Delsarte–Yudin bounds for 12 pure states on ℂP² with the soft-core repulsion 1/(1 + (r/0.7)⁶)

N = 12 pure states of a system with 3 levels act as classical particles. Unit vectors x and y have the distance r = √(1 − |⟨x,y⟩|²). The energy E sums 1/(1 + (r/0.7)⁶) over all 66 pairs, and E₀ is its minimum. Particles may coincide.

Bounds are rounded outwards (lower ones down, upper ones up). Gaps and the slack on the trial come from the printed bounds, and shares of the slack are rounded so that they add up.

Write 1/(1 + (r/0.7)⁶) as f(t), with t = |⟨x,y⟩|². The zonal polynomials of ℂP² are P₁ = (3t − 1)/2, P₂ = (10t² − 8t + 1)/3, P₃ = (35t³ − 45t² + 15t − 1)/4, P₄ = (126t⁴ − 224t³ + 126t² − 24t + 1)/5, P₅ = (462t⁵ − 1050t⁴ + 840t³ − 280t² + 35t − 1)/6, … By the addition theorem, each structure factor S_k = 1 + (1/6) Σ_pairs P_k(t) is a sum of squares. For h = Σ c_k P_k,
E = 72 c₀ − 6 h(1) + Σ_pairs (f − h) + 6 Σ_(k≥1) c_k S_k,
so E₀ ≥ 72 c₀ − 6 h(1) if h ≤ f and c₁, c₂, … ≥ 0. Numerically f = 0.352 + 0.696 P₁ + 0.250 P₂ − 0.188 P₃ − 0.173 P₄ − 0.00373 P₅ + 0.0557 P₆ + … The negative P₃ term rules out h = f.

Linear programs find h, and interval arithmetic proves h ≤ f. The dual optimum (uncertified) gives a particle w partners at each contact point t, and its first negative S_k shows the least degree worth trying next.
degree | t (w) with w ≥ 0.01 | f(t) | lower bound | next S_k ≤ −0.002 (k ≤ 20) | seconds
1 | 0.273 (11) | 0.234 | 15.45 | S₂ = −0.61 | 0.05
2 | 0.25 (10.7), 1 (0.33) | 0.218, 1 | 15.955 | – | 0.03

The best of 300 descents puts the particles on 9 sites, to within r = 0.02: 3 sites holding 2 and 6 sites holding 1. Pairs of sites lie at t = 0.171 (×3), 0.222 (×6), 0.234 (×6), 0.254 (×6), 0.263 (×6), 0.299 (×6), 0.319 (×3). Its S_k start 0.038, 0.35, 2.7, 1.2, 1.2, 1.9. Its verified energy gives 15.955 ≤ E₀ ≤ 16.464. Random positions average 23.222, so the correlation energy (the amount that the upper bound saves) is 6.758. Relative to the correlation energy, the gap is 15% at degree 1 and 7.5% at 2.

A short certificate is exactly
h = 0.304 + 0.55 P₁ + 0.14 P₂,
with h ≤ f proved on 9 subintervals. It has h(1) = 0.994 against f(1) = 1, so E₀ ≥ 15.924. Its slack on the trial is 0.540. From unrounded values, the S_k supply 77.8% of that, including S₁ (23.2%) and S₂ (54.6%). The table shares out the rest, assigning the trial's pairs to the nearest local minimum of f − h.
t | P₁, P₂ | f | h | pairs | share of slack
0.252 | −0.122, −0.127 | 0.219 | 0.219 | 63 | 18.9%
1 | 1, 1 | 1.000 | 0.994 | 3 | 3.3%

The same h gives E₀ ≥ 0.152N² − 0.497N for every N.
N | lower | trial's sites × occupancy | upper
10 | 10.230 | 10×1 | 10.485
11 | 12.925 | 2×2 + 7×1 | 13.365
12 | 15.924 | 3×2 + 6×1 | 16.464
13 | 19.227 | 4×2 + 5×1 | 19.815
14 | 22.834 | 5×2 + 4×1 | 23.406

Must particles come close? If all pairs have r ≥ r₀, h ≤ f is only needed there, and degree 20 gives E ≥ 16.078 for r₀ = 0.2, E ≥ 16.256 for r₀ = 0.3 and E ≥ 16.519 for r₀ = 0.4. The last exceeds the upper bound, so every ground state has a pair with r < 0.4.